Free energy of the spin-½ transverse-field Ising antiferromagnet on the triangular lattice at T = 2

The infinite triangular lattice has a site at each integer (x,y). Bonds join sites that differ by (1,0), (0,1) or (1,−1). Each site has Pauli matrices X, Y, Z, and H is the sum of XᵢXⱼ over bonds and −2 Zᵢ over sites. Bound f = −T ln tr e^(−H/T) per site.

Bounds are rounded outwards (lower ones down, upper ones up). Gaps and their scale Δ come from the printed numbers, and Δ is rounded up.

Cover the lattice with copies of a tile of N sites. The product of their Gibbs states gives Nf ≤ −T ln tr e^(−H_tile/T) + ⟨cut bonds⟩ (Gibbs–Bogoliubov). For a lower bound, put bonds related by H's symmetries in one class, and divide each coupling in the tile by the share of its class that the tiles keep. H is then the mean of that tiling's symmetric images, and as f is concave in H, Nf is at least the scaled tile's free energy.

The tile 1 = (0,−1), 2 = (0,0), repeated by (1,0) and (0,2), has these levels.
even number of ↓: on ↑↑, ↓↓, [−4, 1; 1, 4] gives −√17, √17
odd number of ↓: on ↑↓, ↓↑, [0, 1; 1, 0] gives −1, 1
The trace is e^(2.062) + e^(1/2) + e^(−1/2) + e^(−2.06) ≈ 10.24, and the cut bonds average zero, so f ≤ −2.3263. Scaling 1–2 by 6 makes the trace e^(3.60555) + e^(3) + e^(−3) + e^(−3.61) ≈ 56.964, so f ≥ −4.0425.

The tile 1 = (0,0), 2 = (1,0), 3 = (0,1), repeated by (3,0) and (1,1), has these levels.
even number of ↓: on ↑↑↑, ↑↓↓, ↓↑↓, ↓↓↑, [−6, 1, 1, 1; 1, 2, 1, 1; 1, 1, 2, 1; 1, 1, 1, 2] gives −1 − 2√7, 1 (×2), −1 + 2√7
odd number of ↓: on ↑↑↓, ↑↓↑, ↓↑↑, ↓↓↓, [−2, 1, 1, 1; 1, −2, 1, 1; 1, 1, −2, 1; 1, 1, 1, 6] gives −3 (×2), 3 − 2√3, 3 + 2√3
The trace is e^(3.14575) + 2e^(3/2) + e^(0.2321) + 2e^(−1/2) + e^(−2.146) + e^(−3.23) ≈ 34.831, so f ≤ −2.3670. Scaling 1–2, 1–3, 2–3 by 3 makes the trace e^(3.8589) + 2e^(5/2) + 2e^(1/2) + e^(0.15) + e^(−4.86) + e^(−5.15) ≈ 76.25, so f ≥ −2.8894.

The tile 1 = (0,−1), 2 = (1,−1), 3 = (−1,0), 4 = (0,0), repeated by (2,0) and (0,2), has these levels.
even number of ↓: the characteristic polynomial has the factor E⁴ + 2E³ − 76E² − 178E − 5, and the levels are −8.490, −2.338, −1 (×2), −0.028, 1, 3, 8.857
odd number of ↓: the characteristic polynomial has the factor E⁴ − 2E³ − 48E² + 34E + 271, and the levels are −5.848, −5, −√17, −2.249, 2.838, 3, √17, 7.259
With them unrounded, the trace is e^(4.25) + e^(2.92) + e^(5/2) + e^(2.06) + e^(1.17) + … ≈ 120.49, so f ≤ −2.3957. Scaling 1–2, 1–3, 1–4, 2–4, 3–4 by 12/5 makes the trace e^(5.18) + e^(4.55) + e^(16/5) + e^(2.61) + e^(2.33) + … ≈ 332.8, so f ≥ −2.9038.

These are the bounds from the most compact tiles found, with times that leave out that search.
N | bonds kept | f ≥ | f ≤ | time
2 | 1 of 6 | −4.0425 | −2.3263 | 0.01 s
3 | 3 of 9 | −2.8894 | −2.3670 | <0.01 s
4 | 5 of 12 | −2.9038 | −2.3957 | 0.01 s
5 | 7 of 15 | −2.8268 | −2.4109 | 0.01 s
6 | 9 of 18 | −2.8092 | −2.4217 | 0.02 s
7 | 12 of 21 | −2.7574 | −2.4428 | 0.03 s
8 | 14 of 24 | −2.7407 | −2.4460 | 0.05 s
9 | 16 of 27 | −2.7316 | −2.4485 | 0.2 s
10 | 19 of 30 | −2.7128 | −2.4610 | 0.6 s

Now order the sites by y, then x. Give each a shield, a few earlier sites, and let h be its bonds to earlier sites plus its field. By strong subadditivity, f is at least the mean over sites of ⟨h⟩ − T[S(site and shield) − S(shield)]. Each term alone is at least −T ln λmax(R), where R is e^(−h/T) traced over the site.
(0,0) has the earlier neighbours (−1,0), (1,−1), (0,−1), and R has eigenvalues 3.386 (×6), 6.231 (×2). Its shield then grows by (2,−1), (3,−1).
So −2 ln(6.231) gives f ≥ −3.66. The Markov entropy decomposition instead minimizes that mean over density matrices that agree wherever their images under H's symmetries overlap, with shields grown to k sites. Its gap to the best tiling's f ≤ −2.4610 is given relative to Δ = 1.20, the most that the best lower bound lets f lie below −T ln 2.
k | unknown averages | f ≥ | gap/Δ | time
3 | 27 | −2.6505 | 16% | 0.09 s
4 | 198 | −2.5893 | 11% | 0.6 s
5 | 904 | −2.5843 | 10% | 9 s

These are some uncertified averages in the density matrices that attain those bounds, with a dash where none of them holds the sites.
average | k = 3 | k = 4 | k = 5
⟨XX⟩ on (0,0), (1,0) | −0.224 | −0.199 | −0.195
⟨Z⟩ on (0,0) | 0.630 | 0.650 | 0.654
⟨XX⟩ on (0,0), (2,−1) | 0.651 | 0.252 | 0.222
⟨XX⟩ on (−1,0), (2,−1) | – | −0.284 | −0.061
⟨XX⟩ on (0,−1), (2,−1) | – | −0.263 | −0.328

For comparison, the high-temperature series −T ln 2 − (7/2)T⁻¹ + 2T⁻² + (31/12)T⁻³ is no bound. It is set beside the bounds on f here.
T | k = 4 ≥ | tiles ≤ | series
8 | −5.957 | −5.893 | −5.946
4 | −3.520 | −3.416 | −3.482
2 | −2.590 | −2.461 | −2.313
1 | −2.354 | −2.214 | 0.390
1/2 | −2.344 | −2.182 | 21.320